Grand potential of free fermions on a three-dimensional net with coordination 3, 5 and 6 at T = 1/2

The infinite net has sites A, B, C and D in each cell (r₁,r₂,r₃). The bonds are A–A(1,0,0), A–B, A–C, A–C(0,−1,−1), A–D(0,0,−1), B–C(0,−1,0), B–D, C–C(1,0,0), C–D, D–D(1,0,0) and their translates, where a bare letter means cell 0. Spinless fermions hop with the one-particle matrix h, whose elements are −1 on every bond, at zero chemical potential. With Boltzmann's constant 1, bound W = −T ln 2 − Ω, where Ω is the grand potential per site.

Bounds are rounded outwards (lower ones down, upper ones up), and the gaps between them come from the printed numbers.

Over h's eigenvalues ε, Ω = ⟨ε⟩/2 − T⟨ln 2cosh(ε/2T)⟩. So W is the mean of g(x) = (1/2) ln cosh(√x) over the spectrum of x = h². As a sum of T ln(1 + x/ν²) over Matsubara frequencies ν, g has derivatives of alternating sign. The absolute entries of h map the site weights (4, 2, 4, 3) to (21, 11, 21, 16), at most 11/2 times as much, so x ≤ 121/4.

Summing the squares in a row of hᵏ gives the diagonal of h²ᵏ.
At A and C, h²: 6×1² = 6; h⁴: 6² + 8×2² + 10×1² = 78; h⁶: 4×14² + 13² + 9² + 2×5² + 2×4² + 16×3² + 8×2² + 10×1² = 1302; h⁸: 78² + 4×41² + 2×37² + 36² + 30² + 3×25² + 3×24² + 2×21² + 19² + 18² + 4×10² + 2×9² + 6×7² + 12×6² + 16×4² + 14×3² + 2×2² + 10×1² = 24600.
At B, h²: 3×1² = 3; h⁴: 3² + 2×2² + 10×1² = 27; h⁶: 3×9² + 4×4² + 2×3² + 15×2² + 10×1² = 395; h⁸: 2×30² + 27² + 6×21² + 2×18² + 2×16² + 10×6² + 12×4² + 22×3² + 2×2² + 12×1² = 7105.
At D, h²: 5×1² = 5; h⁴: 5² + 6×2² + 8×1² = 57; h⁶: 2×13² + 2×11² + 9² + 4×5² + 8×3² + 11×2² + 8×1² = 885; h⁸: 57² + 4×37² + 2×36² + 2×24² + 2×21² + 2×19² + 2×16² + 4×9² + 12×7² + 6×6² + 12×4² + 12×3² + 2×2² + 10×1² = 16031.

For k = 0, 1, …, the moments mₖ = ⟨xᵏ⟩ begin 1, 5, 60, 971, 18084, 365695, 7814430, 173770707. The means of (121/4 − x)xᵏ begin 101/4, 365/4, 844, 45155/4, 181346, 12991375/4.

A Gauss, Radau or Lobatto rule replaces the spectrum by a few weighted nodes with the same moments up to order K, fixing none, one or both ends of x's range as nodes. The others are the roots of a polynomial that is orthogonal under the weight which vanishes at those ends. The rule integrates a Hermite interpolant of g, whose remainder has one sign, so rules with a node at 0 give lower bounds and the others upper bounds.
K = 1: Lobatto gives (101/121) g(0) + (20/121) g(121/4), so W ≥ 0.397.
   Gauss gives g(5), so W ≤ 0.778.
K = 2: Radau gives (7/12) g(0) + (5/12) g(12), so W ≥ 0.577.
   Radau gives 0.9480 g(365/101) + 0.05204 g(121/4) ≈ 0.5830 + 0.1251, so W ≤ 0.709.
K = 3: Lobatto gives 0.50858 g(0) + 0.46977 g(3376/365) + 0.021650 g(121/4) ≈ 0 + 0.552 + 0.052, so W ≥ 0.604.
   Gauss, from the roots of 35x² − 671x + 1255, gives 0.80632 g(2.1005) + 0.1937 g(17.07) ≈ 0.3265 + 0.3330, so W ≤ 0.660.
K = 4: Radau, from the roots of 1255x² − 32160x + 142199, gives 0.3987 g(0) + 0.4902 g(5.681) + 0.11106 g(19.944) ≈ 0 + 0.4164 + 0.2095, so W ≥ 0.625.
   Radau, from the roots of 207751x² − 3328415x + 5084199, gives 0.7511 g(1.710) + 0.23934 g(14.311) + 0.009599 g(121/4) ≈ 0.2573 + 0.3698 + 0.0231, so W ≤ 0.651.
K = 5: Lobatto, from the roots of x² − 22.092x + 80.627, gives 0.3542 g(0) + 0.4936 g(4.613) + 0.1473 g(17.48) + 0.004907 g(121/4) ≈ 0 + 0.362 + 0.257 + 0.012, so W ≥ 0.631.
   Gauss, from the roots of 56699x³ − 1883566x² + 14680049x − 15441014, gives 0.6591 g(1.243) + 0.2756 g(9.950) + 0.06533 g(22.03) ≈ 0.173 + 0.339 + 0.131, so W ≤ 0.643.

Gaps are relative to the last row's midpoint, W ≈ 0.638, and some odd K are skipped.
K | W ≥ | W ≤ | gap/W
6 | 0.6350 | 0.6407 | 0.89%
7 | 0.6361 | 0.6389 | 0.44%
8 | 0.6370 | 0.6384 | 0.22%
10 | 0.63752 | 0.63788 | 0.056%
12 | 0.637636 | 0.637730 | 0.015%
14 | 0.637667 | 0.637693 | 0.0041%
These rules and 14 exact moments took 0.5 s. The high-temperature series begins 5/4 − 5/2 + 971/90 − 25619/420 ≈ −51.46, with growing terms. At K = 8, knowing only x ≤ 121/2 gives W ≤ 0.6387, and having no ceiling W ≤ 0.6389, which multiply the gap by 1.2 and 1.4.

Now reverse the hopping's sign on the A–B bonds.
At A, h²: 6×1² = 6; h⁴: 6² + 7×2² + 10×1² = 74; h⁶: 3×14² + 13² + 12² + 7² + 2×4² + 14×3² + 5×2² + 14×1² = 1142.
At B, h²: 3×1² = 3; h⁴: 3² + 2² + 10×1² = 23; h⁶: 9² + 2×7² + 2×4² + 2×3² + 11×2² + 10×1² = 283.
At C, h²: 6×1² = 6; h⁴: 6² + 7×2² + 10×1² = 74; h⁶: 3×14² + 12² + 11² + 9² + 2×5² + 14×3² + 5×2² + 12×1² = 1142.
At D, h²: 5×1² = 5; h⁴: 5² + 5×2² + 8×1² = 53; h⁶: 13² + 3×11² + 7² + 2×5² + 8×3² + 7×2² + 10×1² = 741.
The moments become 1, 5, 56, 827, 13772, 244425, …, first differing at m₂. With the same K for both models, it takes K = 5 to prove that this lowers Ω, by W ≥ 0.6431 against the old bound to more digits, W ≤ 0.6427.